Adsorbed layer on the square lattice, with a hard core, V₂, V₃, V₄ and V₅

The infinite square lattice consists of the integer points (x, y), with metric R² = x² + y². Each site has an occupation n = 0 or 1, and H = Σ V nᵢnⱼ, counting each pair once, with couplings labelled by symmetry class. No two particles may form a pair of class 1. The particles model adatoms on the hollow sites of an fcc(100) face, ignoring any lower symmetry of the substrate.

class | R² | example | pairs per site
1 | 1 | (0,0) to (1,0) | 2
2 | 2 | (0,0) to (1,1) | 2
3 | 4 | (0,0) to (2,0) | 2
4 | 5 | (0,0) to (2,1) | 4
5 | 8 | (0,0) to (2,2) | 2

Bound the least energy per site E₀ at each coverage θ from 0 to close packing, for (V₂, V₃, V₄, V₅) = (10, 4, 2, 1), (5, 1, 2, 1), (4, 4, 1, 3), (4, 2, 1, 2) and (4, 2, 1, 1).

With spatial averages θ = ⟨n⟩ and P = ⟨nᵢnⱼ⟩, the energy per site is E = 2V₂P₂ + 2V₃P₃ + 4V₄P₄ + 2V₅P₅. An inequality that holds in every state of a small cluster can be averaged over all the cluster's symmetry images. That makes it a linear constraint on these moments in any configuration, periodic or not. Below, a, b, c, … are the values on a cluster's sites, in order, and brackets give the classes of their pairs. Coexisting domains of two structures attain the chord between their points (θ, E). Kanamori's method proves a chord to be E₀ by writing E minus the chord as a sum of nonnegative terms.

For (10, 4, 2, 1), E = 20P₂ + 8P₃ + 8P₄ + 2P₅. A search of periodic cells suggests these structures, with moments (θ, P₂, P₃, P₄, P₅):
I: the empty lattice; (0, 0, 0, 0, 0); E = 0
II: particles only at (0,0), with periods (3,0), (0,3) (9-site 3×3 cell); (1/9, 0, 0, 0, 0); E = 0
III: particles only where 2x − y ≡ 0 mod 5 (5-site √5×√5 cell); (1/5, 0, 0, 1/10, 0); E = 4/5
IV: particles only where 2x + y ≡ 0 mod 4 (4-site cell); (1/4, 0, 1/8, 1/8, 0); E = 2
V: particles only where 2x − y ≡ 0, 3 mod 7 (7-site cell); (2/7, 1/14, 1/14, 1/7, 0); E = 22/7
VI: particles only where x − y ≡ 0 mod 3 (3-site cell); (1/3, 1/6, 0, 1/6, 1/6); E = 5
VII: particles only where x − y ≡ 0, 2 mod 5 (5-site cell); (2/5, 3/10, 1/5, 1/10, 1/5); E = 44/5
VIII: particles only where x + y ≡ 0 mod 2 (2-site √2×√2 cell); (1/2, 1/2, 1/2, 0, 1/2); E = 15

Chord I–II is exact, as E = 20P₂ + 8P₃ + 8P₄ + 2P₅ ≥ 0.
On the 9-site cluster a (0,0), b (1,0), c (2,0), d (0,1), e (1,1), f (2,1), g (0,2), k (1,2), l (2,2) [ab, ad, bc, be, cf, de, dg, ef, ek, fl, gk, kl excluded; ae, bd, bf, ce, dk, eg, el, fk in class 2; ac, ag, bk, cl, df, gl in 3; af, ak, bg, bl, cd, ck, dl, fg in 4; al, cg in 5], the integer N = a+b+c+d+e+f+g+k+l has ⟨N⟩ = 9θ and ⟨N²⟩ = 9θ + 16P₂ + 12P₃ + 16P₄ + 4P₅, so (N−1)(N−2) ≥ 0 gives L₁ = 1 − 9θ + 8P₂ + 6P₃ + 8P₄ + 2P₅ ≥ 0.
Chord II–III is exact, as E − (9θ − 1) = L₁ + 12P₂ + 2P₃ ≥ 0.
On the 6-site cluster a (0,0), b (1,0), c (2,0), d (0,1), e (1,1), f (2,1) [ab, ad, bc, be, cf, de, ef excluded; ae, bd, bf, ce in 2; ac, df in 3; af, cd in 4], N = a+b+c+d+e+f has ⟨N⟩ = 6θ and ⟨N²⟩ = 6θ + 8P₂ + 4P₃ + 4P₄, so (N−1)(N−2) ≥ 0 gives L₂ = 1 − 6θ + 4P₂ + 2P₃ + 2P₄ ≥ 0.
Chord III–IV is exact, as E − (24θ − 4) = 4L₂ + 4P₂ + 2P₅ ≥ 0.
On the square a (0,0), b (1,0), c (0,1), d (1,1) [ab, ac, bd, cd excluded; ad, bc in 2], N = a+b+c+d has ⟨N⟩ = 4θ and ⟨N²⟩ = 4θ + 4P₂, so (N−1)(N−2) ≥ 0 gives L₃ = 1 − 4θ + 2P₂ ≥ 0.
Chord IV–V is exact, as E − (32θ − 6) = 4L₂ + 2L₃ + 2P₅ ≥ 0.
On a (−1,−1), b (0,0), c (1,0), d (0,1) [bc, bd excluded; ab, cd in 2; ac, ad in 4], N = b+c+d−a has ⟨N⟩ = 2θ and ⟨N²⟩ = 4θ − 4P₄, so N(N−1) ≥ 0 gives L₄ = θ − 2P₄ ≥ 0.
On the sites of L₁, N = a+b+c+d+e+f+g+k+l has ⟨N⟩ = 9θ and ⟨N²⟩ = 9θ + 16P₂ + 12P₃ + 16P₄ + 4P₅, so (N−2)(N−3) ≥ 0 gives L₅ = 3 − 18θ + 8P₂ + 6P₃ + 8P₄ + 2P₅ ≥ 0.
Chord V–VI is exact, as E − (39θ − 8) = L₂ + 4L₃ + L₄ + L₅ ≥ 0.
On a (−1,0), b (0,0), c (1,0), d (0,2) [ab, bc excluded; ac, bd in 3; ad, cd in 4], N = a+b+c+d has ⟨N⟩ = 4θ and ⟨N²⟩ = 4θ + 4P₃ + 4P₄, so (N−1)(N−2) ≥ 0 gives L₆ = 1 − 4θ + 2P₃ + 2P₄ ≥ 0.
On a (0,0), b (2,0), c (0,1), d (2,1), e (0,2), f (2,2) [ac, bd, ce, df excluded; ab, ae, bf, cd, ef in 3; ad, bc, cf, de in 4; af, be in 5], N = a+b+2c+d+e+f has ⟨N⟩ = 7θ and ⟨N²⟩ = 9θ + 12P₃ + 12P₄ + 4P₅, so (N−2)(N−3) ≥ 0 gives L₇ = 3 − 13θ + 6P₃ + 6P₄ + 2P₅ ≥ 0.
Chord VI–VII is exact, as E − (57θ − 14) = 10L₃ + L₆ + L₇ ≥ 0.
On (0,0), (1,1), (2,2) [ab, bc in 2; ac in 5], (a−b+c)(a−b+c−1) ≥ 0 gives L₈ = θ − 2P₂ + P₅ ≥ 0.
Chord VII–VIII is exact, as E − (62θ − 16) = 12L₃ + 4L₆ + 2L₈ ≥ 0.
On (0,0), (2,2) [in class 5], L₉ = ⟨a(1−b)⟩ = θ − P₅ ≥ 0.
Also 1/2 − θ = (1/2)L₃ + (1/2)L₈ + (1/2)L₉, so VIII is close-packed.

So at chemical potential μ the ground state has θ = 1/9 for 0 < μ < 9, θ = 1/5 for 9 < μ < 24, θ = 1/4 for 24 < μ < 32, θ = 2/7 for 32 < μ < 39, θ = 1/3 for 39 < μ < 57 and θ = 2/5 for 57 < μ < 62. A linear program at fixed θ also bounds E₀, starting from the range that the one-site moment leaves each term alone (Fréchet's inequalities). The table gives its bound at the θ of II, III, IV, V, VI, VII and VIII as larger clusters are admitted, and the worst gap there, relative to |E| = 15 of VIII.

θ | 1/9 | 1/5 | 1/4 | 2/7 | 1/3 | 2/5 | 1/2 | gap
each term alone (Fréchet) | 0 | 0 | 0 | 0 | 0 | 0 | 0 | 100%
plus L on ≤ 3 sites | 0 | 0 | 0 | 0 | 0 | 0 | 0 | 100%
plus L on ≤ 4 sites | 0 | 0 | 0 | 2 | 14/3 | 44/5 | 15 | 13%
plus L on ≤ 6 sites | 0 | 4/5 | 2 | 22/7 | 5 | 44/5 | 15 | 0
plus L on ≤ 9 sites | 0 | 4/5 | 2 | 22/7 | 5 | 44/5 | 15 | 0

For (5, 1, 2, 1), E = 10P₂ + 2P₃ + 8P₄ + 2P₅. The candidates are:
I: θ = 0, E = 0
II: θ = 1/9, E = 0
IX: particles only where 3x + y ≡ 0 mod 6 (6-site cell); (1/6, 0, 1/12, 0, 0); E = 1/6
X: particles only at (0,0), with periods (2,0), (0,2) (4-site 2×2 cell); (1/4, 0, 1/4, 0, 1/4); E = 1
XI: particles only where 3x + y ≡ 0, 2 mod 6 (6-site cell); (1/3, 1/6, 1/4, 0, 1/6); E = 5/2
XII: particles only where 3x − y ≡ 0, 2, 4, 6 mod 10 (10-site √10×√10 cell); (2/5, 3/10, 3/10, 0, 3/10); E = 21/5
VIII: θ = 1/2, E = 7

Chord I–II is exact, as E = 10P₂ + 2P₃ + 8P₄ + 2P₅ ≥ 0.
Chord II–IX is exact, as E − (3θ − 1/3) = (1/3)L₁ + (22/3)P₂ + (16/3)P₄ + (4/3)P₅ ≥ 0.
On (0,0), (2,0), (0,2) [ab, ac in 3; bc in 5], (b+c−a)(b+c−a−1) ≥ 0 gives L₁₀ = θ − 2P₃ + P₅ ≥ 0.
On a (0,0), b (1,0), c (0,1), d (1,1), e (2,1), f (1,2), g (2,2) [ab, ac, bd, cd, de, df, eg, fg excluded; ad, bc, be, cf, dg, ef in 2; bf, ce in 3; ae, af, bg, cg in 4; ag in 5], N = a+b+c+d+e+f+g has ⟨N⟩ = 7θ and ⟨N²⟩ = 7θ + 12P₂ + 4P₃ + 8P₄ + 2P₅, so (N−1)(N−2) ≥ 0 gives L₁₁ = 1 − 7θ + 6P₂ + 2P₃ + 4P₄ + P₅ ≥ 0.
Chord IX–X is exact, as E − (10θ − 3/2) = (1/2)L₁₀ + (3/2)L₁₁ + P₂ + 2P₄ ≥ 0.
On the sites of L₁₁, N = a+b+c+2d+e+f+g has ⟨N⟩ = 8θ and ⟨N²⟩ = 10θ + 16P₂ + 4P₃ + 8P₄ + 2P₅, so (N−2)(N−3) ≥ 0 gives L₁₂ = 3 − 15θ + 8P₂ + 2P₃ + 4P₄ + P₅ ≥ 0.
On a (0,0), b (1,0), c (0,1), d (1,1), e (2,1), f (1,2), g (2,2), add these lines, whose means follow the arrows:
  −2(b + c + e + f) − 3(a + d + g) → −17θ
  3(ad + dg) + bc + be + cf + ef → 10P₂
  bf + ce → 2P₃
  2(ae + af + bg + cg) → 8P₄
  3ag → 3P₅
Over 29 allowed states the least sum is −3, so L₁₃ = 3 − 17θ + 10P₂ + 2P₃ + 8P₄ + 3P₅ ≥ 0.
Chord X–XI is exact, as E − (18θ − 7/2) = (1/2)L₃ + (1/2)L₁₂ + (1/2)L₁₃ + 2P₄ ≥ 0.
On a (0,0), b (1,0), c (0,1), d (2,2) [ab, ac excluded; bc in 2; bd, cd in 4; ad in 5], N = a+b+c+d has ⟨N⟩ = 4θ and ⟨N²⟩ = 4θ + 2P₂ + 4P₄ + 2P₅, so (N−1)(N−2) ≥ 0 gives L₁₄ = 1 − 4θ + P₂ + 2P₄ + P₅ ≥ 0.
On a (0,0), b (1,0), c (2,0), d (0,1), e (1,1), f (0,2), g (2,2), add:
  −3(a + c + e + f + g) − 6(b + d) → −27θ
  6bd + ae + ce + ef + eg → 10P₂
  ac + af + cg + fg → 4P₃
  3(bf + bg + cd + dg) → 12P₄
  ag + cf → 2P₅
Over 42 allowed states the least sum is −6, so L₁₅ = 6 − 27θ + 10P₂ + 4P₃ + 12P₄ + 2P₅ ≥ 0.
Chord XI–XII is exact, as E − ((51/2)θ − 6) = 2L₃ + L₁₄ + (1/2)L₁₅ ≥ 0.
Chord XII–VIII is exact, as E − (28θ − 7) = 4L₃ + L₆ + 2L₁₄ + 2P₄ ≥ 0.
So θ = 1/9 for 0 < μ < 3, θ = 1/6 for 3 < μ < 10, θ = 1/4 for 10 < μ < 18, θ = 1/3 for 18 < μ < 51/2 and θ = 2/5 for 51/2 < μ < 28. At θ = 1/2 the linear program's bound, with Fréchet's inequalities always kept, drops from 7 to 85/14 without L₃ and 41/6 without L₆. No other single L matters there.

For (4, 4, 1, 3), E = 8P₂ + 8P₃ + 4P₄ + 6P₅. The candidates are:
I: θ = 0, E = 0
II: θ = 1/9, E = 0
III: θ = 1/5, E = 2/5
XIII: particles only where 2x − y ≡ 0, 3 mod 8 (8-site cell); (1/4, 1/16, 0, 1/8, 0); E = 1
V: θ = 2/7, E = 12/7
XIV: particles only where 3x + 2y ≡ 0, 1, 5, 6 mod 12 (12-site cell); (1/3, 1/6, 1/8, 1/8, 0); E = 17/6
VII: θ = 2/5, E = 28/5
VIII: θ = 1/2, E = 11

Chord I–II is exact, as E = 8P₂ + 8P₃ + 4P₄ + 6P₅ ≥ 0.
Chord II–III is exact, as E − ((9/2)θ − 1/2) = (1/2)L₁ + 4P₂ + 5P₃ + 5P₅ ≥ 0.
Chord III–XIII is exact, as E − (12θ − 2) = 2L₂ + 4P₃ + 6P₅ ≥ 0.
On a (0,0), b (1,0), c (2,0), d (0,1), e (1,1), f (2,1), g (0,2), k (1,2), l (2,2), add:
  −2(b + d + e + f + k) − 3(a + c + g + l) → −22θ
  ae + bd + bf + ce + dk + eg + el + fk → 8P₂
  2(ac + ag + cl + gl) → 8P₃
  af + ak + bg + bl + cd + ck + dl + fg → 8P₄
  2(al + cg) → 4P₅
Over 63 allowed states the least sum is −4, so L₁₆ = 2 − 11θ + 4P₂ + 4P₃ + 4P₄ + 2P₅ ≥ 0.
Chord XIII–V is exact, as E − (20θ − 4) = 2L₄ + 2L₁₆ + 2P₅ ≥ 0.
On a (0,−1), b (0,0), c (1,0), d (2,0), e (0,1), f (1,1) [ab, bc, be, cd, cf, ef excluded; ac in 2; bd in 3; ad, af, de in 4], L₁₇ = ⟨ad(1−e)(1−f) + a(1−c)(1−d)(1−f) + d(1−a)(1−b)(1−e)⟩ = 2θ − P₂ − P₃ − 3P₄ ≥ 0.
Chord V–XIV is exact, as E − ((47/2)θ − 5) = (5/2)L₁₆ + 2L₁₇ + P₅ ≥ 0.
On the sites of L₁₆, add:
  2e − 2(b + d + f + k) − 3(a + c + g + l) → −18θ
  bd + bf + dk + fk − (ae + ce + eg + el) → 0, in class 2
  2(ac + ag + cl + gl) → 8P₃
  af + ak + bg + bl + cd + ck + dl + fg → 8P₄
  2(al + cg) → 4P₅
Over 63 allowed states the least sum is −4, so L₁₈ = 2 − 9θ + 4P₃ + 4P₄ + 2P₅ ≥ 0.
Chord XIV–VII is exact, as E − ((83/2)θ − 11) = 6L₃ + L₈ + 2L₁₇ + (5/2)L₁₈ ≥ 0.
Chord VII–VIII is exact, as E − (54θ − 16) = 11L₃ + 5L₆ + 6L₈ + 2L₁₇ ≥ 0.
So θ = 1/9 for 0 < μ < 9/2, θ = 1/5 for 9/2 < μ < 12, θ = 1/4 for 12 < μ < 20, θ = 2/7 for 20 < μ < 47/2, θ = 1/3 for 47/2 < μ < 83/2 and θ = 2/5 for 83/2 < μ < 54. At θ = 1/2 the linear program's bound drops from 11 to 61/6 without L₃, 61/6 without L₆ and 10 without L₁₇. No other single L matters there.

For (4, 2, 1, 2), E = 8P₂ + 4P₃ + 4P₄ + 4P₅. The candidates are:
I: θ = 0, E = 0
II: θ = 1/9, E = 0
III: θ = 1/5, E = 2/5
V: θ = 2/7, E = 10/7
XV: particles only where 3x + 2y ≡ 0, 1 mod 6 (6-site cell); (1/3, 1/6, 1/6, 1/12, 0); E = 7/3
VII: θ = 2/5, E = 22/5
VIII: θ = 1/2, E = 8

Chord I–II is exact, as E = 8P₂ + 4P₃ + 4P₄ + 4P₅ ≥ 0.
Chord II–III is exact, as E − ((9/2)θ − 1/2) = (1/2)L₁ + 4P₂ + P₃ + 3P₅ ≥ 0.
Chord III–V is exact, as E − (12θ − 2) = 2L₂ + 4P₅ ≥ 0.
Chord V–XV is exact, as E − (19θ − 4) = 2L₃ + L₁₆ + 2P₅ ≥ 0.
Chord XV–VII is exact, as E − (31θ − 8) = 6L₃ + 2L₈ + L₁₈ ≥ 0.
Chord VII–VIII is exact, as E − (36θ − 10) = 8L₃ + 2L₆ + 4L₈ ≥ 0.
So θ = 1/9 for 0 < μ < 9/2, θ = 1/5 for 9/2 < μ < 12, θ = 2/7 for 12 < μ < 19, θ = 1/3 for 19 < μ < 31 and θ = 2/5 for 31 < μ < 36. At θ = 1/2 the linear program's bound drops from 8 to 22/3 without L₃ and 23/3 without L₆. No other single L matters there.

For (4, 2, 1, 1), E = 8P₂ + 4P₃ + 4P₄ + 2P₅. The candidates are:
I: θ = 0, E = 0
II: θ = 1/9, E = 0
III: θ = 1/5, E = 2/5
V: θ = 2/7, E = 10/7
VI: θ = 1/3, E = 7/3
VII: θ = 2/5, E = 4
VIII: θ = 1/2, E = 7

Chord I–II is exact, as E = 8P₂ + 4P₃ + 4P₄ + 2P₅ ≥ 0.
Chord II–III is exact, as E − ((9/2)θ − 1/2) = (1/2)L₁ + 4P₂ + P₃ + P₅ ≥ 0.
Chord III–V is exact, as E − (12θ − 2) = 2L₂ + 2P₅ ≥ 0.
Chord V–VI is exact, as E − (19θ − 4) = 2L₃ + L₁₆ ≥ 0.
Chord VI–VII is exact, as E − (25θ − 6) = 4L₃ + L₁₈ ≥ 0.
Chord VII–VIII is exact, as E − (30θ − 8) = 6L₃ + 2L₆ + 2L₈ ≥ 0.
So θ = 1/9 for 0 < μ < 9/2, θ = 1/5 for 9/2 < μ < 12, θ = 2/7 for 12 < μ < 19, θ = 1/3 for 19 < μ < 25 and θ = 2/5 for 25 < μ < 30. At θ = 1/2 the linear program's bound drops from 7 to 19/3 without L₃ and 20/3 without L₆. No other single L matters there.

The searches whose results were kept took 0.6 s.